A four-state model of the dipole moment μ_z of quartet BP⁺, bounded by hand

BP⁺ has a bond of 1.86 Å, with z pointing from B to P. Take the Coulomb Hamiltonian Ĥ of 7 electrons (12 more are frozen) in 8 orbitals: 5σ² 6σ² 7σ¹ 2π² of Hartree–Fock (ROHF) in cc-pVTZ, and the 3 virtual combinations closest to the STO-3G space. A is the dipole moment μ_z, Σqz over all charges q, about the centre of nuclear charge (in D).

Keep only the ROHF determinant Φ and the normalized parts 6σ 2π → 3π 8σ of ĤΦ, 2π → 3π of AΦ and 2π² → 3π² of ĤΦ. In that order, rounding defines a finite model. With rows separated by semicolons, the energy above Φ's, in 0.01 Eh, is
H = [0, 9, 0, 5; 9, 105, 7, 9; 0, 7, 30, 11; 5, 9, 11, 62],
and A = −2.41 + 0.1B, with
B = [0, 0, 47, 0; 0, 79, 36, 0; 47, 36, 47, 47; 0, 0, 47, 94].
Enclose ⟨B⟩ in the lowest eigenvector ψ of H, whose eigenvalue is E₀. Bounds are rounded outwards.

The bounds on s² and 2sΔ, and the second proof's energy U, are rounded up before they are used. Widths and the percentage come from the printed numbers.

Without its first row and column, H has Gershgorin discs that start at 105 − 7 − 9 = 89, 30 − 7 − 11 = 12 and 62 − 9 − 11 = 42. By interlacing, its second eigenvalue is at least β = 12. The discs of B give −83 ≤ B ≤ 177. A trial vector with mean energy U and variance σ² is within an angle of ψ whose sine s obeys s² ≤ σ²/(σ² + (β − U)²). If B has mean b and variance Δ² in it, splitting ψ along and across it gives b − 2sΔ − s²(b + 83) ≤ ⟨B⟩ ≤ b + 2sΔ + s²(177 − b).

Φ itself has U = b = 0, σ² = 9² + 5² = 106 and Δ² = 47² = 2209. So s² ≤ 106/(106 + 12²) ≈ 0.424, 2sΔ ≤ 61.3, and ⟨B⟩ lies in [−97, 137].

First-order perturbation theory gives (1, −9/105, 0/30, −5/62), and 20 times that rounds to v = (20, −2, 0, −2). Then v·v = 408, Hv = (−28, −48, −36, −42) and Bv = (0, −158, 774, −188), so U = −380/408 ≈ −0.9314, σ² = 6148/408 − U² ≈ 14.201, b = 692/408 ≈ 1.696 and Δ² = 659384/408 − b² ≈ 1613. So s² ≤ 14.201/(14.201 + 12.931²) ≈ 0.0783, 2sΔ ≤ 22.5, and ⟨B⟩ lies in [−28, 38].

Correcting each entry but the first by its residual over H_ii − U gives (20, −2 + 49.9/105.9, 36/30.9, −2 + 43.9/62.9), and 5 times that rounds to v = (100, −8, 6, −7). Then v·v = 10149, Hv = (−107, 39, 47, 60) and Bv = (282, −416, 4365, −376), so U = −11150/10149 ≈ −1.098630, σ² = 18779/10149 − U² ≈ 0.64334, b = 60350/10149 ≈ 5.946 and Δ² = 19447181/10149 − b² ≈ 1881. So s² ≤ 0.64334/(0.64334 + 13.099²) ≈ 0.00374, 2sΔ ≤ 5.31, and ⟨B⟩ lies in [0, 12].

A second proof needs no gap. If H + λB − L is positive, its mean in ψ gives λ⟨B⟩ ≥ L − E₀ ≥ L − U, with U = −1.098 from the last v. Each L is just under the lowest eigenvalue of H + λB, found numerically, at the best of 12 round λ of each sign. For λ = 0.01 and L = −1.07 that matrix is [1.07, 9, 0.47, 5; 9, 106.86, 7.36, 9; 0.47, 7.36, 31.54, 11.47; 5, 9, 11.47, 64.01]. Eliminating from the last row up, exactly but shown rounded, leaves [0.6794, 8.297, −0.426; 8.297, 105.5946, 5.7473; −0.426, 5.7473, 29.4847], then [0.6733, 8.38; 8.38, 104.4743], and finally 0.6733 − 8.38²/104.4743 ≈ 0.001. All pivots are positive, so ⟨B⟩ ≥ (−1.07 + 1.098)/0.01 = 2.8.

For λ = −0.01 and L = −1.164 that matrix is [1.164, 9, −0.47, 5; 9, 105.374, 6.64, 9; −0.47, 6.64, 30.694, 10.53; 5, 9, 10.53, 62.224]. Eliminating from the last row up, exactly but shown rounded, leaves [0.7622, 8.2768, −1.3161; 8.2768, 104.0723, 5.117; −1.3161, 5.117, 28.912], then [0.7023, 8.5097; 8.5097, 103.1666], and finally 0.7023 − 8.5097²/103.1666 ≈ 0.0004. All pivots are positive, so ⟨B⟩ ≤ (−1.164 + 1.098)/(−0.01) = 6.6.

The second proof's interval is 3.2 times narrower than the first proof's best. Together they put ⟨B⟩ in [2.8, 6.6], and this model's ⟨A⟩ in [−2.13, −1.75] D. Diagonalization (uncertified) gives E₀ = −1.110, a second eigenvalue of 26.5 against β = 12, and ⟨B⟩ = 4.733, of whose size the width is 80%. With all ⁴A₂ states of these orbitals, ⟨A⟩ would be −1.56; the bounds cover neither the truncation nor the rounding.